Charge transfer with three strictly correlated electrons on 8 sites of a triangular lattice

A finite lattice model has three electrons, at most one per site. Along two unit vectors at 60°, the sites are A (1,0), B (0,1), C (5,0), D (3,1), E (4,1), F (5,1), G (4,2), H (5,2):

   A       C
  B     D E F
           G H

The Coulomb pair energy 60/r is rounded to w = 60, 35, 30, 23, 20, 17, 15, 14, 13, 12, 11, 11 at squared distances r² = 1, 3, 4, 7, 9, 13, 16, 19, 21, 25, 28, 31. For 0 ≤ x ≤ 0.9 the mean occupations are ρ = A 1 − x, B 1 − x, C 0.2, D 0.4, E 0.2, F x, G 0.1 + x, H 0.1. A plan is a mixture of configurations (lists of occupied sites) with these means, and V(x) is the least mean repulsion of any plan.

The pair energies are
   B  C  D  E  F  G  H
A 60 15 23 17 13 14 11
B    13 20 15 12 13 11
C       35 60 60 35 30
D          60 30 35 23
E             60 60 35
F                60 60
G                   60

Lower bounds. For a potential u on the sites, let c be the least of repulsion minus summed u over the 56 configurations. Averaging over a plan gives V(x) ≥ c + Σ u_i ρ_i(x), a line of slope u_F + u_G − u_A − u_B. Each u below is optimal at the stated x, and a configuration that attains c is in brackets.
1. At x = 0, u = (49, 46, 6, 21, 10, 3, 5, 0) has c = 88 − 101 = −13 (ABC) and Σuρ = 107.1 − 87x, so V ≥ 94.1 − 87x.
2. At x = 0.9, u = (2, 0, 70, 40, 95, 95, 95, 65) has c = 87 − 192 = −105 (AFG) and Σuρ = 67 + 188x, so V ≥ −38 + 188x.
3. Lines 1 and 2 cross at x ≈ 0.48, where u = (26, 23, 0, 7, 27, 23, 29, 1) has c = 87 − 78 = 9 (ABG) and Σuρ = 60.2 + 3x, so V ≥ 69.2 + 3x.
4. Lines 1 and 3 cross at x ≈ 0.28, where u = (42, 38, 15, 22, 19, 9, 14, 0) has c = 88 − 95 = −7 (ABC) and Σuρ = 97 − 57x, so V ≥ 90 − 57x.
5. Lines 2 and 3 cross at x ≈ 0.58, where u = (3, 0, 34, 41, 61, 57, 63, 35) has c = 64 − 100 = −36 (ACG) and Σuρ = 48.2 + 117x, so V ≥ 12.2 + 117x.
6. Lines 1 and 4 cross at x ≈ 0.14, where u = (50, 46, 15, 30, 19, 9, 14, 0) has c = 88 − 111 = −23 (ABC) and Σuρ = 116.2 − 73x, so V ≥ 93.2 − 73x.
7. Lines 3 and 4 cross at x ≈ 0.35, where u = (33, 29, 6, 14, 20, 9, 15, 0) has c = 92 − 82 = 10 (ABE) and Σuρ = 74.3 − 38x, so V ≥ 84.3 − 38x.
8. Lines 2 and 5 cross at x ≈ 0.71, where u = (2, 0, 64, 40, 91, 88, 89, 62) has c = 63 − 155 = −92 (AEH) and Σuρ = 64.1 + 175x, so V ≥ −27.9 + 175x.
9. Lines 1 and 6 cross at x ≈ 0.06, where u = (49, 46, 11, 26, 15, 8, 10, 0) has c = 88 − 106 = −18 (ABC) and Σuρ = 111.6 − 77x, so V ≥ 93.6 − 77x.
10. Lines 3 and 7 cross at x ≈ 0.37, where u = (33, 29, 6, 14, 33, 22, 28, 0) has c = 92 − 95 = −3 (ABE) and Σuρ = 78.2 − 12x, so V ≥ 75.2 − 12x.
11. Lines 5 and 8 cross at x ≈ 0.69, where u = (3, 0, 39, 41, 66, 62, 63, 35) has c = 64 − 105 = −41 (ACG) and Σuρ = 50.2 + 122x, so V ≥ 9.2 + 122x.
12. Lines 2 and 8 cross at x ≈ 0.78, where u = (2, 0, 67, 40, 94, 91, 92, 62) has c = 87 − 185 = −98 (AFG) and Σuρ = 65.6 + 181x, so V ≥ −32.4 + 181x.

Upper bounds. At both ends, and wherever the highest line changes, a plan attains it:
x = 0: 0.4 ABD + 0.2 ABC + 0.2 ABE + 0.1 ABG + 0.1 ABH costs 0.4·103 + 0.2·88 + 0.2·92 + 0.1·87 + 0.1·82 = 94.1.
Lines 1 and 9, x = 0.5/10 = 0.05: 0.3 ABD + 0.2 ABC + 0.2 ABE + 0.15 ABG + 0.05 ABF + 0.05 ADH + 0.05 BDH costs 0.3·103 + 0.2·88 + 0.2·92 + 0.15·87 + 0.05·85 + 0.05·57 + 0.05·54 = 89.75.
Lines 9 and 6, x = 0.4/4 = 0.1: 0.2 ABC + 0.2 ABD + 0.2 ABE + 0.2 ABG + 0.1 ADH + 0.1 BDF costs 0.2·88 + 0.2·103 + 0.2·92 + 0.2·87 + 0.1·57 + 0.1·62 = 85.9.
Lines 6 and 4, x = 3.2/16 = 0.2: 0.3 ABG + 0.2 ABE + 0.1 ABC + 0.1 ADF + 0.1 ADH + 0.1 BCD + 0.1 BDF costs 0.3·87 + 0.2·92 + 0.1·88 + 0.1·66 + 0.1·57 + 0.1·68 + 0.1·62 = 78.6.
Lines 4 and 7, x = 5.7/19 = 0.3: 0.3 BDF + 0.2 ABE + 0.2 ABG + 0.2 ACG + 0.1 ADH costs 0.3·62 + 0.2·92 + 0.2·87 + 0.2·64 + 0.1·57 = 72.9.
Lines 7 and 10, x = 9.1/26 = 0.35: 0.35 BDF + 0.2 ABG + 0.2 ACG + 0.1 ABE + 0.1 AEH + 0.05 ADG costs 0.35·62 + 0.2·87 + 0.2·64 + 0.1·92 + 0.1·63 + 0.05·72 = 71.
Lines 10 and 3, x = 6/15 = 0.4: 0.4 BDF + 0.2 ABG + 0.2 ACG + 0.1 AEG + 0.1 AEH costs 0.4·62 + 0.2·87 + 0.2·64 + 0.1·91 + 0.1·63 = 70.4.
Lines 3 and 5, x = 57/114 = 0.5: 0.3 BDF + 0.2 ACG + 0.2 AFG + 0.1 AEH + 0.1 BDG + 0.1 BEG costs 0.3·62 + 0.2·64 + 0.2·87 + 0.1·63 + 0.1·68 + 0.1·88 = 70.7.
Lines 5 and 11, x = 3/5 = 0.6: 0.2 AFG + 0.2 BDF + 0.2 DFG + 0.1 ACG + 0.1 AEH + 0.1 BCG + 0.1 BEG costs 0.2·87 + 0.2·62 + 0.2·125 + 0.1·64 + 0.1·63 + 0.1·61 + 0.1·88 = 82.4.
Lines 11 and 8, x = 37.1/53 = 0.7: 0.4 DFG + 0.2 AFG + 0.2 BCG + 0.1 AEH + 0.1 BEF costs 0.4·125 + 0.2·87 + 0.2·61 + 0.1·63 + 0.1·87 = 94.6.
Lines 8 and 12, x = 4.5/6 = 0.75: 0.4 DFG + 0.25 AFG + 0.1 BCG + 0.1 CEH + 0.05 BEF + 0.05 BEG + 0.05 BFG costs 0.4·125 + 0.25·87 + 0.1·61 + 0.1·125 + 0.05·87 + 0.05·88 + 0.05·85 = 103.35.
Lines 12 and 2, x = 5.6/7 = 0.8: 0.4 DFG + 0.2 AFG + 0.2 BFG + 0.1 CEG + 0.1 CEH costs 0.4·125 + 0.2·87 + 0.2·85 + 0.1·155 + 0.1·125 = 112.4.
x = 0.9: 0.4 DFG + 0.2 EFG + 0.1 AFG + 0.1 BFG + 0.1 CFG + 0.1 CGH costs 0.4·125 + 0.2·180 + 0.1·87 + 0.1·85 + 0.1·155 + 0.1·125 = 131.2.
Mixing neighbouring plans attains it in between, so V is exact throughout. Its greatest sag below its end-to-end chord is 44.01, and relative to that the largest gap was 42% with 2 lines, 21% with 3 or 4, 2.3% with 5, 2.1% with 6 or 7, 1.1% with 8 or 9, 1.0% with 10 and 0.37% with 11.

At a kink two potentials are optimal, so their difference stops a combination of counts n from fluctuating:
x | slope | in every optimal plan
0.05 | −87 → −77 | n(ABH) = 2
0.1 | −77 → −73 | 4n(BH) + 3n(AF) = 7
0.2 | −73 → −57 | n(ABD) = 2
0.3 | −57 → −38 | 10n(EG) + 9n(FH) + n(D) = 10, and also n(DEG) = 1
0.35 | −38 → −12 | n(EFG) = 1
0.4 | −12 → 3 | 7n(FGH) − n(AD) = 6
0.5 | 3 → 117 | n(AB) = 1
0.6 | 117 → 122 | n(CEF) = 1
0.7 | 122 → 175 | 28n(H) + 27n(FG) + 26n(CE) + n(B) = 54, and also n(ABD) = 1
0.75 | 175 → 181 | n(CEFG) = 2
0.8 | 181 → 188 | 4n(F) + 3n(CGH) + n(E) = 7, and also n(CF) = 1
For any bias b between 3 and 117, V(x) − bx is least at x = 0.5.